Two-mode Dicke model of 2 + 4 qubits

Qubits with Pauli matrices X, Y, Z form groups of N = 2 and 4, and Σₛ sums over group s. They couple to two untruncated modes through q = a + a†, q′ = b + b† and yₛ = ΣₛXᵢ/√Nₛ. In units of a's quantum,
H = a†a + 4b†b + 0.5Σ₁Zᵢ + 0.75Σ₂Zᵢ + 0.2qy₁ + 0.2qy₂ + 0.4q′y₂.
Enclose the ground energy E over all spin sectors, and ⟨q²⟩.

Bounds and percentage ranges are rounded outwards (lower ends down, upper ends up), and product states' energies are rounded up. Gaps and percentage errors come from the printed numbers.

With |A|² = A†A, a†a = |a − a†|²/4 + q²/4 − 1/2, so the commuting coordinates x = (q, q′, y₁, y₂) have the potential xᵀKx/4, with K = [1, 0, 0.4, 0.4; 0, 4, 0, 0.8; 0.4, 0, 0, 0; 0.4, 0.8, 0, 0]. The qubits' splittings are Δ = 1, 1.5. If each group were an oscillator (Holstein–Primakoff), the squared frequencies would be the eigenvalues of diag(1, 4, 1, 1.5)(K + diag(0, 0, 1, 1.5)), so z⁴ − 20.25z³ + 69.26z² − 75.57z + 23.1744 = 0 and z ≈ 0.511, 1.27, 2.20, 16.3. The unrounded roots estimate E as (Σ√z − 7.5)/2 − 4 ≈ −4.071365. A product state with ⟨X⟩ = 0, 0, and each mode in its best Gaussian state, gives E ≤ −4.00000. Ritz's method on 7440 permutation-symmetric states about it gives E ≤ −4.06990, a gain of C ≈ 0.0699.

From below, subtract |A|²/4 for one operator A on each mode and each qubit, as if the ground state were a Gaussian in x.
For a: A = (a − a†) + 0.955q − 0.007q′ + 0.209y₁ + 0.17y₂. Its commutator leaves (0.955 − 1)/2 = −0.0225.
For b: A = 2(b − b†) − 0.015q + 1.991q′ + 0.002y₁ + 0.295y₂. Its commutator leaves (3.982 − 4)/2 = −0.009.
For a qubit of group 1: A = −icY + 1.019(X − y₁/√2) + (0.205q + 0.001q′ + 0.995y₁ − 0.015y₂)/√2. Its own X has the weight 1.019 + (0.995 − 1.019)/2 = 1.007, so c = 1/1.007 ≈ 0.99305 makes the commutator supply 0.5Z. In the sum over the group, Σ(X − y/√N)² = N − y² and its cross terms cancel, so the group costs 2(c² + 1.019²)/4 ≤ 1.01226.
For a qubit of group 2: A = −icY + 1.242(X − y₂/√4) + (0.206q + 0.179q′ − 0.018y₁ + 1.193y₂)/√4. Its own X has the weight 1.242 + (1.193 − 1.242)/4 = 1.22975, so c = 1.5/1.22975 ≈ 1.21976, and the cost is 4(c² + 1.242²)/4 ≤ 3.03038.
Let W's rows be the linear forms in x that end each A. What is left of K is
K + diag(0, 0, 1.019², 1.242²) − WᵀW = [0.003289, −0.000529, 0.000168, −0.000608; −0.000529, 0.003828, −0.000292, 0.000313; 0.000168, −0.000292, 0.004327, 0.000279; −0.000608, 0.000313, 0.000279, 0.003165].
That is positive semidefinite, with the nonzero pivots 0.0033, 0.0037, 0.0043, 0.0030, so E ≥ −0.0225 − 0.009 − 1.01226 − 3.03038 = −4.07414.

With more digits, and with parts of W left out:
restriction | lower bound | gap/C | time
no x in the modes' A (adiabatic) | −6.501 | 35 | 10 ms
W diagonal | −4.930 | 12 | 10 ms
no q or q′ in the qubits' A | −4.128 | 0.83 | 10 ms
no y in the modes' A | −4.180 | 1.6 | 10 ms
no restriction | −4.07023 | 0.0047 | 10 ms
The oscillator estimate is too low by 1.6% to 2.1% of C.

Re-optimized squares give H + 0.01q² ≥ −4.05905 and H − 0.01q² ≥ −4.08172. Subtracting E ≤ −4.0699 and dividing shows 1.085 ≤ ⟨q²⟩ ≤ 1.182 in the ground state, where a's vacuum has 1.

With one thing changed, and C taken afresh in each row:
change | product state's ⟨X⟩ | its energy | oscillator estimate | E | gap/C
mode–qubit couplings × 0.25 | 0, 0 | −4.0000000 | −4.0040888 | [−4.0040861, −4.0040848] | 3.2e-4
× 0.5 | 0, 0 | −4.000000 | −4.016613 | [−4.016560, −4.016545] | 9.1e-4
× 0.75 | 0, 0 | −4.000000 | −4.038435 | [−4.038131, −4.038047] | 0.0022
× 1.5 | 0, 0 | −4.0000 | −4.1916 | [−4.1798, −4.1762] | 0.020
× 2 | 0.693, 0.572 | −4.112 | unstable | [−4.450, −4.401] | 0.17
each N × 4 | 0, 0 | −16.000000 | −16.071365 | [−16.071072, −16.070979] | 0.0013
each N × 20 | 0, 0 | −80.000000 | −80.071365 | [−80.071307, −80.071286] | 2.9e-4